Closed-form bounds for a C₁₄H₁₄ non-Kekulé diradical with one hexagon in the Hubbard model

The molecule is C₁₄H₁₄, with the SMILES [CH2]C=CC1=CC(=CC=C)C(=C)C=C1[CH2]. Its 14 carbons, numbered in that order, have one π orbital each, and the 14 bonds are 1–2–…–9, 10–11, 12–13–14, 4–13, 6–10 and 10–12. The Hamiltonian is H = −t Σ hᵢⱼ + U Σ nᵢ↑nᵢ↓, where hᵢⱼ = Σσ (c†ᵢσ cⱼσ + h.c.) hops along a bond. Here t = 1 and U = 4, so energies are in units of t.

We bracket E₀, the lowest energy of this finite lattice model with 14 π electrons, from the bond graph and its spectrum. Working figures are rounded, while bounds come from interval arithmetic.

Bounds are rounded outwards (lower ones down, upper ones up), and working figures to the nearest. Gaps and percentages come from the printed bounds, and a percentage after “at least” is rounded down.

The graph is bipartite, with the seven atoms 1, 3, 5, 7, 9, 10 and 13 on one sublattice and seven on the other, so by Lieb's theorem the ground state has spin 0. Its adjacency matrix A has two zero eigenvalues, and the others are ±x, where y = x² solves y⁶ − 14y⁵ + 73y⁴ − 180y³ + 216y² − 112y + 15 = 0. So x = 2.343, 1.802, 1.531, 1.247, 1.080 and 0.445. Dropping the repulsion gives E₀ ≥ −2Σx ≥ −16.896.

At half filling the repulsion equals 2Σ(nᵢ − 1)². Shared equally among each atom's bonds, it leaves 14 dimers, whose lowest states are singlets at w/2 − √(w²/4 + 4), with w the mean of 4/degree over the two ends.

degrees | bonds | w | energy ≥
1 and 2 | 2 | 3 | −1.0000
1 and 3 | 2 | 8/3 | −1.0704
2 and 2 | 2 | 2 | −1.2361
2 and 3 | 6 | 5/3 | −1.3334
3 and 3 | 2 | 4/3 | −1.4416

These add up to −17.4966, worse than dropping the repulsion. Give each atom all of its repulsion and half of each hop. Its d neighbours act as one orbital with hopping √d/2, so that star's lowest energy is 1 − √(1 + d). With four of degree 1, six of degree 2 and four of degree 3, E₀ ≥ −4×0.4143 − 6×0.7321 − 4×1.0000 = −10.0498.

Langer and Mattis's bound splits H − 14 by spin, into two copies of Tσ + Σsᵢ(nᵢσ − ½), where Tσ is one spin's hopping and sᵢ = 2nᵢ,−σ − 1 = ±1 is conserved. With s the diagonal matrix of those signs, each is at least −½tr√(A² + 1 − (As + sA)). Changing sign on one sublattice reverses only the last term, so by concavity it can be dropped:
E₀ ≥ 14 − tr√(A² + 1) ≈ 14 − 2(2.547 + 2.061 + 1.829 + 1.598 + 1.472 + 1.095) − 2×1 = −9.204, and the certified bound is E₀ ≥ −9.204.

For upper bounds, let the two spins fill the negative levels of −A with opposite staggered potentials ±Δ. At Δ = 1.6, with ω = √(x² + Δ²), each eigenvalue ±x contributes −x²/ω to the hopping energy and Δ/ω to the total staggered moment.

x | eigenvalues | ω | x²/ω | Δ/ω
2.343 | 2 | 2.837 | 1.935 | 0.564
1.802 | 2 | 2.410 | 1.347 | 0.664
1.531 | 2 | 2.214 | 1.059 | 0.723
1.247 | 2 | 2.029 | 0.766 | 0.789
1.080 | 2 | 1.930 | 0.604 | 0.829
0.445 | 2 | 1.661 | 0.119 | 0.963
0.000 | 2 | 1.600 | 0.000 | 1.000

The hopping energy is −11.660, and the moment per atom is m = 0.7903. Each atom's double occupancy is (1 − mᵢ²)/4, and uneven moments only lower the total, so this spin-density wave's repulsion is at most 14(1 − m²) ≈ 5.256, and E₀ ≤ −6.403. A self-consistent unrestricted determinant reaches −6.473, with |n↑ − n↓| = 0.88 (1, 9, 11, 14), 0.78 (3, 7, 12), 0.77 (5), 0.76 (2, 8) and 0.68 (4, 6, 10, 13) on the atoms in brackets.

A product of singlets puts the six-electron ground state on the hexagon {4, 5, 6, 10, 12, 13} (at most −3.6687) and the two-electron one on 2–3 and 8–9 (2 − √8 = −0.8284 each), and leaves one electron on each of atoms 1, 7, 11 and 14. The other six bonds average to zero, so E₀ ≤ −5.325.

With the unrestricted determinant, −9.204 ≤ E₀ ≤ −6.473, a gap of 42% of that state's binding energy from separate atoms. A matrix-product state of bond dimension 200 reaches −7.813, so at least 49% of that gap is on the upper side. Redoing the closed-form constructions at other U gives:

U | E₀ ≥ | ≤ spin-density wave | ≤ product of singlets | gap to the best of these
0.5 | −15.483 | −15.189 | −10.806 | 1.9%
1 | −14.235 | −13.512 | −9.724 | 5.4%
2 | −12.159 | −10.412 | −7.881 | 17%
8 | −5.940 | −3.417 | −2.992 | 74%
16 | −3.328 | −1.739 | −1.552 | 91%